Lowest energy at 3 flux quanta per cell in a rectangular lattice with plane group p2mg

A spinless charge in the infinite plane has H = (−i∇ − A)² + V, with

V = −0.3 C₁ + 0.5 C₂ + 0.2 C₃
C₁ = cos y
C₂ = sin x sin y
C₃ = cos 2x

The coordinates are the phases bᵢ·r of the cell's reciprocal basis, so ∇² = ∂x² + 2∂y², with energies in units of ħ²b₁²/2m. Reciprocal vectors G = (h, j) have integer entries, and |G|² = h² + 2j². Lengths are in units of 1/b₁. The field B = curl A is uniform, and B times the cell's area is 2π × 3. Bound the bottom E₀ of the spectrum.

Bounds are rounded outwards (lower ones down, upper ones up) unless marked ≈, and the factors exp(−X/2) and √(1 − exp(−X)) below are rounded up. Percentages come from the printed numbers.

The cell's area is 4π²/√2, so B ≈ 0.6752372, and without V the Landau levels are (2n + 1)B. Term by term V ≥ −(0.3×1 + 0.5×1 + 0.2×1) = −1, and subdividing the cell proves V ≥ v = −0.784. Hence E₀ ≥ B + v ≥ −0.109. By the diamagnetic inequality, E₀ is also at least its value with no field, which plane waves put above −0.050. To mix the two, let K = (−i∇ − A)² ≥ B and write H = 0.8K + (0.2K + V). The bracket is at least the bottom of −0.2∇² + V, which plane waves put above −0.222. So E₀ ≥ 0.8B − 0.222 ≥ 0.318, better than either.

Let P project on the lowest Landau level. It turns a wave exp(iG·r) into exp(−X/2) times a unitary, with X = |G|²/2B. These are the waves of V and V²:

wave | G² | sum of coefficients' sizes ≤ | X | exp(−X/2) ≤
C₁ | 2 | 1 | 1.481 | 0.477
C₂ | 3 | 1 | 2.22 | 0.330
C₃ | 4 | 1 | 2.96 | 0.228
C₄ = cos 2x cos y | 6 | 1 | 4.44 | 0.109
C₅ = cos 2y | 8 | 1 | 5.92 | 0.052
C₆ = sin x sin 2y | 9 | 1 | 6.66 | 0.036
C₇ = sin 3x sin y | 11 | 1 | 8.145 | 0.018
C₈ = cos 2x cos 2y | 12 | 1 | 8.89 | 0.012
C₉ = cos 4x | 16 | 1 | 11.8 | 0.003

So ‖PVP‖ ≤ 0.3×0.477 + 0.5×0.33 + 0.2×0.228 = 0.3537. Each wave leaks out of the level with amplitude √(1 − exp(−X)), so the squared coupling to higher levels is at most (0.3×0.879 + 0.5×0.945 + 0.2×0.974)² ≤ 0.867. It's also at most ‖PV²P‖, and
V² = 0.1275 − 0.1 C₂ − 0.0625 C₃ − 0.12 C₄ − 0.0175 C₅ − 0.15 C₆ + 0.1 C₇ + 0.0625 C₈ + 0.02 C₉
makes that at most 0.1275 + 0.1×0.33 + 0.0625×0.228 + 0.12×0.109 + 0.0175×0.052 + 0.15×0.036 + 0.1×0.018 + 0.0625×0.012 + 0.02×0.003 ≤ 0.197. The two blocks of H are at least B − 0.3537 ≥ 0.3215 and 3B + v ≥ 1.2417. The 2×2 matrix with that diagonal and squared coupling 0.197 gives E₀ ≥ 0.142, which is no improvement. From above, the level's Gaussian state damps each wave by exp(−X). Centred at (1/2, 11/6)π, where C₁ ≈ 0.87, C₂ ≈ −0.50 and C₃ ≈ −1.00, it gives E₀ ≤ 0.579.

The unitaries for (1, 0) and (0, 1) commute up to exp(±2πi × 1/3), so they reduce to 3×3 clock and shift matrices, times phases exp(iθ₁) and exp(iθ₂). Now let P keep N levels. At each θ, Ritz's method gives an upper bound. Any E < (2N + 1)B + v is a lower one if no eigenvalue falls below it on subtracting [PV²P − (PVP)²]/[(2N + 1)B + v − E] (Schur). The best state's energy is stationary in θ, so a grid of half-spacing δ misses it by at most ½Σ|V(G)|(|h| + |j|)²δ² ≈ 1.55δ², an allowance that the lower bounds include.

N | (2N + 1)B + v | E₀ ≥ | E₀ ≤ | width/(B − E₀) | allowance for θ | time
1 | 1.24 | 0.365 | 0.491 | 58% | 0.00058 | 0.7 s
2 | 2.59 | 0.438 | 0.486 | 22% | 0.00058 | 0.6 s
4 | 5.29 | 0.4563 | 0.4595 | 1.5% | 6.5×10⁻⁵ | 1.8 s
8 | 10.70 | 0.45715 | 0.45733 | 0.083% | 6.5×10⁻⁵ | 2.6 s
20 | 26.90 | 0.457164 | 0.457230 | 0.030% | 6.5×10⁻⁵ | 5.6 s

So 0.457164 ≤ E₀ ≤ 0.457230, and the lattice lowers the energy by between 0.218007 and 0.218074. The lowest level's upper bound alone finds 85% of the proved 0.218007. At other fields:

flux quanta | B | E₀ | B − E₀
0 | 0 | [−0.050, −0.049] | [0.049, 0.050]
2 | 0.4502 | [0.286, 0.287] | [0.163, 0.165]
3 | 0.6752372 | [0.457164, 0.457230] | [0.218007, 0.218074]
6 | 1.3505 | [1.023, 1.024] | [0.326, 0.328]